Delsarte–Yudin bounds for 8 pure states on ℂP² with the exponential repulsion exp(−5r)

N = 8 pure states of a system with 3 levels act as classical particles. Unit vectors x and y have the distance r = √(1 − |⟨x,y⟩|²). The energy E sums exp(−5r) over all 28 pairs, and E₀ is its minimum.

Bounds are rounded outwards (lower ones down, upper ones up). Gaps come from the printed bounds.

Write exp(−5r) as f(t), with t = |⟨x,y⟩|². The zonal polynomials of ℂP² are P₁ = (3t − 1)/2, P₂ = (10t² − 8t + 1)/3, P₃ = (35t³ − 45t² + 15t − 1)/4, P₄ = (126t⁴ − 224t³ + 126t² − 24t + 1)/5, … By the addition theorem, each structure factor S_k = 1 + (1/4) Σ_pairs P_k(t) is a sum of squares. For h = Σ c_k P_k,
E = 32 c₀ − 4 h(1) + Σ_pairs (f − h) + 4 Σ_(k≥1) c_k S_k,
so E₀ ≥ 32 c₀ − 4 h(1) if h ≤ f and c₁, c₂, … ≥ 0.

Where should h touch f? The uniform moments are ⟨t^j⟩ = 1/3, 1/6, … If S₁ to S_m vanished, a particle's 7 partners would have Σ t^j = 8⟨t^j⟩ − 1 = 5/3, 1/3, … up to j = m. Rule m, the Gauss or Radau quadrature for these sums, puts w partners at each root t of a polynomial. As f's derivatives are nonnegative, its Hermite interpolant there is an h ≤ f. Each has c_k ≥ 0, and proves E₀ ≥ 4 Σ w f. The last column is the rule's own 1 + Σ w P_(m+1)(t), which no real configuration can make negative. All entries are calculated from the unrounded t and w.
m | polynomial | t (w) | f(t) | lower bound | S_(m+1)
1 | 21t − 5 | 5/21 (7) | 0.01272 | 0.35623 | 0.21
At m = 2 the rule needs w = −1.3 at t = 0. Rule 1 has S₃ = 1.9, S₄ = 0.73, S₅ = 0.74, S₆ = 1.4, S₇ = 0.85, and nothing negative up to k = 12, so by duality those degrees add nothing.

The tangent at t = 0.25 is, to 6 decimals,
h = 0.013166 + 0.038007(t − 0.25)
= 0.003664 + 0.038007t
= 0.016333 + 0.025338 P₁.
Here f − h = (t − 0.25)² f⁽²⁾(ξ)/2 ≥ 0, h(1) = 0.041671 and E₀ ≥ 0.3559.

The best of 1000 numerical descents has, numerically, the same distances around every particle. Its pairs lie at t = 0.140 (×4), 0.255 (×24), where f = 0.009685, 0.01337 (at the unrounded t). Its verified energy gives 0.35623 ≤ E₀ ≤ 0.35960. Relative to the upper bound, the gap is 0.94% at degree 1.

Of the remaining gap of 0.00337, Σ (f − h) supplies 78.5% (all shares are uncertified, and from unrounded values). Here the trial's pairs are assigned to the relaxed optimum's nearest shell in t:
r | partners, relaxed | partners, trial | share of gap
0.873 | 7.00 | 7 | 78.5%
The S_k supply 21.5%. Forbidding P_k at degree 1 adds the last column to the relative gap. A 0 means zero within the solvers' tolerance.
k | c_k | relaxed S_k | trial S_k | share of gap | loss
1 | 0.0243 | 0 | 0.0074 | 21.5% | 47%

No slack term can exceed the gap, so a ground state has every r ≥ 0.75 (by interval bounds on the last f − h; the trial's least is 0.863) and S₁ ≤ 0.00337/(4c₁) ≤ 0.035.